Blume–Capel model on the ABC-stacked triangular lattice, with J₁, J₂, J₄, h and D

The infinite ABC-stacked triangular lattice consists of the integer points (x, y, z) with x − y ≡ z mod 3, with metric R² = x² + xy + y² + 4z². Each site has a spin S = 0 or ±1, and H = Σ J SᵢSⱼ + Σ D Sᵢ² − Σ h Sᵢ, counting each pair once, with couplings labelled by symmetry class.

class | R² | example | pairs per site
1 | 3 | (0,0,0) to (1,1,0) | 3
2 | 5 | (0,0,0) to (1,0,1) | 3
4 | 9 | (0,0,0) to (3,0,0) | 3

Bound the ground-state energy per site, E₀, for (J₁, J₂, J₄, h, D) = (8, −5, 1, 46, 18), (3, 1, 2, 22, 3), (3, 1, 3, 16, 1) and (20, −12, 4, 45, 32).

With spatial averages M = ⟨S⟩, Q = ⟨S²⟩ and C = ⟨SᵢSⱼ⟩, the energy per site is E = 3J₁C₁ + 3J₂C₂ + 3J₄C₄ − hM + DQ. An inequality that holds in every state of a small cluster can be averaged over all the cluster's symmetry images. That makes it a linear constraint on these moments in any configuration, periodic or not. Below, a, b, c, … are the values on a cluster's sites, in order, and brackets give the classes of their pairs. Each step adds a constraint that the last optimum violates, and minimizes E again. The steps were picked from a wider search, with the final certificate known.

For (8, −5, 1, 46, 18), E = −46M + 18Q + 24C₁ − 15C₂ + 3C₄. Term by term, E ≥ −88 at the moments (M, Q, C₁, C₂, C₄) = (1, 0, −1, 1, −1).
On the site a (0,0,0), the integer N = a has ⟨N⟩ = M and ⟨N²⟩ = Q, so N(N−1) ≥ 0 gives L₁ = −M + Q ≥ 0. It was −1 at the last optimum; now linear programming gives E ≥ −70 at (1, 1, −1, 1, −1).
On (0,0,0), (1,1,0) [in class 1], (a+b−1)(a+b−2) ≥ 0 gives L₂ = 1 − 3M + Q + C₁ ≥ 0. It was −2; now E ≥ −42 at (0, 0, −1, 1, −1).
On the sites of L₂, (a+b)(a+b−1) ≥ 0 gives L₃ = −M + Q + C₁ ≥ 0. It was −1; now E ≥ −35 at (1/2, 1, −1/2, 1, −1).
On (0,0,0), (3,0,0) [in class 4], (a+b−1)(a+b−2) ≥ 0 gives L₄ = 1 − 3M + Q + C₄ ≥ 0. It was −1/2; now E ≥ −67/2 at (1/2, 1, −1/2, 1, −1/2).
On the sites of L₂, −a − b + ab ≥ −1 in all 3² states, so L₅ = 1 − 2M + C₁ ≥ 0. It was −1/2; now E ≥ −29 at (1/2, 1/2, 0, 1, 0).
On the tetrahedron a (2,−1,0), b (0,0,0), c (1,1,0), d (1,0,1) [ab, ac, bc in class 1; ad, bd, cd in 2], N = a+b+c−d has ⟨N⟩ = 2M and ⟨N²⟩ = 4Q + 6C₁ − 6C₂, so (N−1)(N−2) ≥ 0 gives L₆ = 1 − 3M + 2Q + 3C₁ − 3C₂ ≥ 0. It was −5/2; now E ≥ −33/2 at (1/2, 1/2, 0, 1/6, 0).
On the rhombus a (2,−1,0), b (0,0,0), c (3,0,0), d (1,1,0) [ab, ac, ad, bd, cd in 1; bc in 4], N = a+b+c+d has ⟨N⟩ = 4M and ⟨N²⟩ = 4Q + 10C₁ + 2C₄, so (N−2)(N−3) ≥ 0 gives L₇ = 3 − 10M + 2Q + 5C₁ + C₄ ≥ 0. It was −1; now E ≥ −65/4 at (3/4, 3/4, 1/2, 7/12, 1/2).
The certificate is E + 65/4 = (19/4)L₁ + (11/4)L₄ + (31/4)L₅ + 5L₆ + (1/4)L₇, in which no term is negative. From above, a search of periodic cells suggests S = 0 at (0,0,0); otherwise S = +1, with periods (1,0,1), (3,−2,−1), (1,2,−1) (4-site cell). Per cell SᵢSⱼ sums to 6 over 12, 7 over 12 and 6 over 12 pairs, which matches the optimum, so E₀ = −65/4.
Relative to the ordering energy (a uniformly random configuration’s energy minus this one’s), 12 + 65/4 = 113/4, the gap went 254%, 190%, 91%, 66%, 61%, 45%, 0.88%, 0, and dropping one constraint reopens it to 9.7% (L₄), 1.3% (L₅), 35% (L₆) or 0.88% (L₇). Dropping just L₁ costs nothing. For general couplings the multipliers are (3J₂ + h + 3D − 6J₁ − 18J₄)/4 on L₁, (6J₄ + h − 6J₁ − 5J₂ − D)/4 on L₄, (5h − 18J₁ − 13J₂ − 30J₄ − 5D)/4 on L₅, −J₂ on L₆ and (6J₁ + 5J₂ + 6J₄ − h + D)/4 on L₇. Varying J₄ alone, the proof holds for 5/6 ≤ J₄ ≤ 61/30. Below 5/6 the structure is beaten by S = +1 everywhere, with moments (1, 1, 1, 1, 1).

For (3, 1, 2, 22, 3), E = −22M + 3Q + 9C₁ + 3C₂ + 6C₄. With L₁ to L₇, E ≥ −218/15 at (1/3, 1, −2/15, −1, −1).
On the sites of L₄, −a − b + ab ≥ −1 in all 3² states, so L₈ = 1 − 2M + C₄ ≥ 0. It was −2/3; now E ≥ −66/5 at (0, 1, −4/5, −1, −1).
On the sites of L₇, N = a+b+c+d has ⟨N⟩ = 4M and ⟨N²⟩ = 4Q + 10C₁ + 2C₄, so (N−1)(N−2) ≥ 0 gives L₉ = 1 − 6M + 2Q + 5C₁ + C₄ ≥ 0. It was −2; now E ≥ −11 at (1/2, 1, 0, −1, 0).
On (0,0,0), (1,0,1) [in class 2], −a − b + ab ≥ −1 in all 3² states, so L₁₀ = 1 − 2M + C₂ ≥ 0. It was −1; now E ≥ −48/5 at (0, 1, −2/5, −1, −1).
On the centred triangle a (0,0,0), b (3,0,0), c (1,1,0), d (0,3,0) [ac, bc, cd in 1; ab, ad, bd in 4], N = a+b+c+d has ⟨N⟩ = 4M and ⟨N²⟩ = 4Q + 6C₁ + 6C₄, so (N−1)(N−2) ≥ 0 gives L₁₁ = 1 − 6M + 2Q + 3C₁ + 3C₄ ≥ 0. It was −6/5; now E ≥ −8 at (1/2, 1, 0, 0, 0).
The certificate is E + 8 = L₈ + L₉ + 3L₁₀ + (4/3)L₁₁ + (5/3)(1 − Q). Take S = −1 at (0,0,0); otherwise S = +1, with periods (2,0,−1), (2,−2,1), (0,2,1) (4-site cell). Per cell SᵢSⱼ sums to 0 over 12, 0 over 12 and 0 over 12 pairs, which matches the optimum, so E₀ = −8.
Relative to the ordering energy, 2 + 8 = 10, the gap went 65%, 52%, 30%, 16%, 0, and dropping one constraint reopens it to 10% (L₉), 30% (L₁₀) or 16% (L₁₁). Dropping just L₈ costs nothing. As C₄ = −L₈ − (1/2)L₉ + (5/6)L₁₁ + (2/3)(1 − Q), any configuration within ε of E₀ has −ε ≤ C₄ ≤ (5/8)ε.

For (3, 1, 3, 16, 1), E = −16M + Q + 9C₁ + 3C₂ + 9C₄. With L₁ to L₁₁, E ≥ −12 at (−1/2, 1, −1, −1, −1).
On (0,0,0), (3,0,0), (0,3,0) [all pairs in class 4], (a+b+c)(a+b+c−1) ≥ 0 gives L₁₂ = −M + Q + 2C₄ ≥ 0. It was −1/2; now E ≥ −11 at (0, 1, −1/2, −1, −1/2).
On the centred triangle a (0,0,0), b (3,0,0), c (1,1,0), d (0,3,0), add these lines, whose means follow the arrows:
  −(a + b + c + d) → −4M
  ac + bc + cd → 3C₁
  ab + ad + bd → 3C₄
Over 3⁴ states the least sum is −2, so L₁₃ = 2 − 4M + 3C₁ + 3C₄ ≥ 0. It was −1; now E ≥ −101/12 at (0, 7/12, −3/8, −1, −7/24).
On the sites of L₁₀, (a+b)(a+b−1) ≥ 0 gives L₁₄ = −M + Q + C₂ ≥ 0. It was −5/12; now E ≥ −8 at (0, 1, −7/12, −1, −1/12).
On the tetrahedron a (2,−1,0), b (0,0,0), c (1,1,0), d (1,0,1), add:
  −(a + b + c + d) → −4M
  ab + ac + bc → 3C₁
  ad + bd + cd → 3C₂
Over 3⁴ states the least sum is −2, so L₁₅ = 2 − 4M + 3C₁ + 3C₂ ≥ 0. It was −11/4; now E ≥ −59/8 at (3/8, 7/8, 1/12, −1/4, −1/4).
On the sites of L₁₂, (a+b+c−1)(a+b+c−2) ≥ 0 gives L₁₆ = 2 − 9M + 3Q + 6C₄ ≥ 0. It was −1/4; now E ≥ −22/3 at (1/3, 1, 1/9, −1/3, −1/3).
The certificate is E + 22/3 = L₈ + (1/2)L₁₂ + 2L₁₃ + L₁₅ + (1/6)L₁₆. Take S = −1 where 4x + 2y − z ≡ 0 mod 9; otherwise S = +1 (3-site cell). Per cell SᵢSⱼ sums to 1 over 9, −3 over 9 and −3 over 9 pairs, which matches the optimum, so E₀ = −22/3.
Relative to the ordering energy, 2/3 + 22/3 = 8, the gap went 58%, 46%, 14%, 8.3%, 0.52%, 0, and dropping one constraint reopens it to 2.8% (L₁₂), 15% (L₁₃), 8.3% (L₁₅) or 0.52% (L₁₆). Dropping just L₈ costs nothing. The simpler choice of S = −1 where y ≡ 0 mod 2; otherwise S = +1 (2-site cell) has moments (0, 1, −1/3, −1/3, −1/3), so the certificate's nonzero terms are L₈ = 2/3, L₁₂ = 1/3 and L₁₆ = 3, and it lies 2/3 + (1/2)·(1/3) + (1/6)·3 = 4/3 above the lower bound.

For (20, −12, 4, 45, 32), E = −45M + 32Q + 60C₁ − 36C₂ + 12C₄. With L₁ to L₁₆, E ≥ −267/8 at (−5/8, 3/8, −1, 5/24, −1/2).
On the sites of L₆, N = a+b+c−d has ⟨N⟩ = 2M and ⟨N²⟩ = 4Q + 6C₁ − 6C₂, so N(N−1) ≥ 0 gives L₁₇ = −M + 2Q + 3C₁ − 3C₂ ≥ 0. It was −9/4; now E ≥ −17/2 at (1/2, 1, 0, 1/2, 0).
On a (2,−1,0), b (0,0,0), c (3,0,0), d (1,1,0), e (1,0,1), add:
  e − 3(a + b + c + d) → −11M
  a² + b² + c² + d² + e² → 5Q
  3(ab + ad + bd) + 2(ac + cd) → 13C₁
  −2(ae + be + de) → −6C₂
  2bc → 2C₄
Over 3⁵ states the least sum is −3, so L₁₈ = 3 − 11M + 5Q + 13C₁ − 6C₂ + 2C₄ ≥ 0. It was −1/2; now E ≥ −33/4 at (1/4, 3/4, −1/6, 1/4, −1/6).
The certificate is E + 33/4 = (19/8)L₉ + (11/8)L₁₁ + (3/2)L₁₃ + 11L₁₇ + (1/2)L₁₈. Take S = −1 at (0,0,0); S = 0 at (1,1,0); otherwise S = +1, with periods (1,0,1), (3,−2,−1), (1,2,−1) (4-site cell). Per cell SᵢSⱼ sums to −2 over 12, 3 over 12 and −2 over 12 pairs, which matches the optimum, so E₀ = −33/4.
Relative to the ordering energy, 64/3 + 33/4 = 355/12, the gap went 85%, 0.85%, 0, and dropping one constraint reopens it to 4.0% (L₉), 1.2% (L₁₁), 2.0% (L₁₃), 60% (L₁₇) or 0.85% (L₁₈). As C₂ = 1/4 + (7/8)L₉ − (7/24)L₁₁ + (1/3)L₁₃ + (2/3)L₁₇ − (1/2)L₁₈, any configuration within ε of E₀ has 1/4 − ε ≤ C₂ ≤ 1/4 + (7/19)ε.

The searches whose results were kept took 0.5 s.